A quadrilateral in the magnetic field B = 2

The vertices are (0, 0), (6, 2), (4, 3) and (2, 3). Bound the lowest eigenvalue λ₁ of the continuum (−i∇ − A)², with curl A = B and hard walls.

Bounds, including that on |A|, are rounded outwards (lower ones down, upper ones up). Percentages come from the printed bounds.

The flux is 2×8/2π = 2.55 quanta. Take A = B(0.2x − 0.8y + 1, 0.2x − 0.2y).

corner | A/B | squared
(0, 0) | (1, 0) | 1
(6, 2) | (0.6, 0.8) | 1
(4, 3) | (−0.6, 0.2) | 0.4
(2, 3) | (−1, −0.2) | 1.04

So |A| ≤ 1.02B, and by the triangle inequality no √λₙ moves faster than 1.02 per unit of B. If the bound so carried for level n exceeds Ritz value n − 1, Lehmann–Goerisch restores tight lower bounds below n. Each step thus spends at least one level. At B = 0, where Lehmann–Goerisch starts the chain from Liu's bound on a higher level, 3.4420 ≤ λ₁ ≤ 3.4421. Each row carries one bound to the next field, checks it against the Ritz value below it, and encloses λ₁ there.

at the old B | new B | carried bound | Ritz | λ₁
λ₁₆ ≥ 34.71 | 0.24 | (√34.71 − 0.2448)² ≥ 31.88 | λ₁₅ ≤ 31.42 | 3.447 to 3.448
λ₁₅ ≥ 31.22 | 0.28 | (√31.22 − 0.0408)² ≥ 30.76 | λ₁₄ ≤ 30.46 | 3.449 to 3.450
λ₁₄ ≥ 30.30 | 0.36 | (√30.30 − 0.0816)² ≥ 29.40 | λ₁₃ ≤ 29.11 | 3.453 to 3.454
λ₁₃ ≥ 28.97 | 0.6 | (√28.97 − 0.2448)² ≥ 26.39 | λ₁₂ ≤ 26.23 | 3.474 to 3.476
λ₁₂ ≥ 26.04 | 0.76 | (√26.04 − 0.1632)² ≥ 24.40 | λ₁₁ ≤ 24.12 | 3.494 to 3.495
λ₁₁ ≥ 24.03 | 0.82 | (√24.03 − 0.0612)² ≥ 23.43 | λ₁₀ ≤ 23.34 | 3.503 to 3.504
λ₁₀ ≥ 23.11 | 1.02 | (√23.11 − 0.204)² ≥ 21.19 | λ₉ ≤ 20.94 | 3.537 to 3.538
λ₉ ≥ 20.89 | 1.24 | (√20.89 − 0.2244)² ≥ 18.88 | λ₈ ≤ 18.81 | 3.582 to 3.583
λ₈ ≥ 18.70 | 1.44 | (√18.70 − 0.204)² ≥ 16.97 | λ₇ ≤ 16.76 | 3.630 to 3.631
λ₇ ≥ 16.72 | 1.66 | (√16.72 − 0.2244)² ≥ 14.93 | λ₆ ≤ 14.77 | 3.691 to 3.692
λ₆ ≥ 14.75 | 1.92 | (√14.75 − 0.2652)² ≥ 12.78 | λ₅ ≤ 12.69 | 3.775 to 3.776
λ₅ ≥ 12.66 | 2 | (√12.66 − 0.0816)² ≥ 12.08 | λ₄ ≤ 11.16 | 3.80289 to 3.80295

After 12 steps with 631 quintic functions (2.5 s), 3.80289 ≤ λ₁ ≤ 3.80295, a width of 0.017% of the magnetic shift, which is about 3.80295 − 3.4420 = 0.36095. Also 5.879 ≤ λ₂ ≤ 5.880 and 8.361 ≤ λ₃ ≤ 8.362. The Landau bound λ₁ ≥ B reaches 53% of λ₁, and the diamagnetic bound, which is the field-free 3.4420, reaches 91%. Uncertified, the field-free state has the position covariance C ≈ [0.375, 0.076; 0.076, 0.150], so its shift B² det C/tr C ≈ 0.385 in the best linear gauge is 1.07 times the true one.